Weighted clusters for the spin-1/2 J–Q model on the rhombus-decorated trellis lattice, J = (1, 1, 1), Q = 1

Spins 1/2 sit on the infinite trellis lattice with every bond replaced by two paths of two bonds. Its 2D cell has twelve sites (A1, A2, B1 to B4, C1 to C4, D1, D2), and B1(1,0) is B1 shifted by (1,0) cells. Each cell's 20 bonds form three symmetry classes:
class 1, J₁ = 1: A1–B1, A1–B1(1,0), A1–B2, A1–B2(−1,0), A2–B3, A2–B3(1,0), A2–B4, A2–B4(1,0) (making one-dimensional strands)
class 2, J₂ = 1: A1–C1, A1–C2, A1–C3, A1–C4(1,0), A2–C1(−1,0), A2–C2, A2–C3, A2–C4 (making one-dimensional strands)
class 3, J₃ = 1: A1–D1(0,1), A1–D2(0,1), A2–D1, A2–D2 (making squares)
H = Σ J Sᵢ·Sⱼ − Q Σ R counts each bond once, with Q = 1 and ħ = 1. Each cell has a term R on the rings A1–B1(1,0)–A1(1,0)–B2 and A2–B3(1,0)–A2(1,0)–B4(1,0). On a ring 1–2–3–4, R = Π₁₂Π₃₄ + Π₁₄Π₂₃, with the singlet projector Πᵢⱼ = 1/4 − Sᵢ·Sⱼ. Bound the ground-state energy per site, e.

Bounds are rounded outwards (lower ones down, upper ones up). Gaps and percentages come from the printed numbers.

Let c₁, c₂, c₃ be the means of ⟨S·S⟩ over each class and r that of ⟨R⟩ over the rings. Then e = (2/3)c₁ + (2/3)c₂ + (1/3)c₃ − (1/6)r. One bond has S·S = −3/4, 1/4 at total spin 0, 1, with levels −0.75, 0.25. R lies between 0 and 3/2. Term by term, e ≥ −(5/3) × 0.75 − (1/6) × 1.5 = −1.5000.

Any state bounds e from above. These repeat a unit along the given cell vectors, perhaps with commuting or disjoint gates on top, so that interval arithmetic can evaluate them on the infinite lattice.
optimized unit | repeated by | e ≤
twelve unentangled spins | (1,0) (0,1) | −0.5 + 10⁻⁶
two 11-site and two 1-site clusters | (2,0) (1,−1) | −0.5685
two 12-site clusters joined by four 4-site gates | (1,0) (1,−2) | −0.6002

For Anderson's cluster bound, spread one cell's total couplings, 8 for c₁, 8 for c₂, 4 for c₃ and −2 for r, over the matching terms in a cluster, to make an operator W. Averaged over its symmetry copies, ⟨W⟩ = 12e in the ground state, so e ≥ λ/12 for its lowest eigenvalue λ. The weights can be tuned, and other terms added with weights that cancel over equivalent places, since neither changes that average. These are five of 38 clusters tried with tuned weights, each the best trade-off of bound and simplicity in its size range, except IV, picked as a weaker contrast:
I, a class-1 bond with six of its ten neighbours: A1, B1, B2(−1,0), A1(−1,0), C2, D2(0,1), C1, B1(1,0)
II, a class-1 bond with eight of its ten neighbours: A1, B1, B2(−1,0), A1(−1,0), C2, D2(0,1), C1, C3, B1(1,0), B2
III, A1 with its ten neighbours and two further sites: A1, D1(0,1), D2(0,1), B1, B2, B1(1,0), B2(−1,0), A1(1,0), A1(−1,0), C1, C2, C3, C4(1,0)
IV, a class-1 square with eight of its 16 neighbours and one further site: A1, B1, A1(−1,0), B2(−1,0), C2, C3, C4, C1(−1,0), A2, D1(0,1), D2(0,1), D1(−1,1), D2(−1,1)
V, A1 with its ten neighbours and four further sites: A1, D1(0,1), D2(0,1), C1, C2, C3, C4(1,0), A2, A2(1,0), B1, B2, B1(1,0), B2(−1,0), A1(1,0), A1(−1,0)

The table has certified lower bounds on e, with the number of free weights in brackets. The gap is from a row's best bound to the best trial state's energy, relative to 0.5794, that state's depth below the infinite-temperature energy −1/48.
cluster | sites | bonds by class | equal weights | tuned weights | added pair terms | added four-site terms | gap | seconds
I | 8 | 5+2+1 | −0.7610 | −0.6805 (5) | −0.6792 (9) | −0.6778 (30) | 13% | 0.2
II | 10 | 6+3+1 | −0.7197 | −0.6383 (7) | −0.6369 (23) | not run | 6.3% | 0.1
III | 13 | 8+4+2 | −0.6954 | −0.6126 (1) | none free | not run | 2.1% | 0.4
IV | 13 | 4+8+4 | −0.7666 | −0.7207 (1) | none free | not run | 21% | 0.4
V | 15 | 8+8+2 | −0.7557 | −0.6126 (2) | −0.6126 (5) | not run | 2.1% | 13
On III, tuned weights close 87% of the gap from −0.6954 and added pair terms none. The 10 sites of II beat the 13 of IV by 0.0838.

Number the sites of III from 1 to 13. Each row's terms share its weight evenly.
for | terms | equal weight | mean in a ground state of that W | tuned weight
c₁ | 1–4, 1–5, 1–6, 1–7 | 4 | −0.252 | 10.3
c₁ | 4–9, 5–8, 6–8, 7–9 | 4 | −0.495 | −2.3
c₂ | 1–10, 1–11, 1–12, 1–13 | 8 | −0.297 | 8
c₃ | 1–2, 1–3 | 4 | −0.297 | 4
r | 1–6–8–5, 9–4–1–7 | −2 | 0.893 | −2
Equal weights let c₁ be −0.495 on 4–9 but −0.252 on the equivalent 1–4. Tuning gives these two terms the weights −0.58 and 2.6, and both means become −0.329 in a mixture of the tuned W's lowest states. For total Sᶻ = 3/2, 5/2, 7/2, 9/2, 11/2, W's lowest levels are −7.3508, −7.3508, −7.3508, −7.3247, −7.2713, and no other sector goes below the least of them. With these rounded weights, interval Cholesky factorization proves W ≥ −7.3508, so e ≥ −0.6126.

So −0.6126 ≤ e ≤ −0.6002, which is 0.1002 to 0.1126 below the unentangled state's −0.5.
uncertified mean | optimum of cluster III | best trial state | difference × coefficient in e
c₁ | −0.3287 | −0.3267 | 0.0013
c₂ | −0.2717 | −0.2599 | 0.0079
c₃ | −0.2717 | −0.2639 | 0.0026
r | 0.7303 | 0.7272 | 0.0005
The last column adds up to 0.0123, which differs from cluster III's gap of 0.0124 owing to rounding.

Retuning cluster III, without added terms, at other values of Q gives these bounds, beside its uncertified means:
Q | e ≥ | c₁ | c₂ | c₃ | r
0.25 | −0.5263 | −0.31 | −0.29 | −0.29 | 0.65
0.5 | −0.5538 | −0.32 | −0.29 | −0.29 | 0.68
0.75 | −0.5827 | −0.32 | −0.28 | −0.28 | 0.71
1.25 | −0.6435 | −0.33 | −0.26 | −0.26 | 0.75
1.5 | −0.6752 | −0.34 | −0.26 | −0.26 | 0.77
2 | −0.7408 | −0.34 | −0.24 | −0.24 | 0.80
Used as a trial state at another Q, the original ground state has energy e + (−(1/6)r)(Q − 1), which can't be below that row's bound. Since e ≤ −0.6002, Q = 2 gives r ≤ (−0.7408 + 0.6002)/(−1/6) ≤ 0.844 and Q = 0.25 gives r ≥ (−0.5263 + 0.6002)/0.125 ≥ 0.591.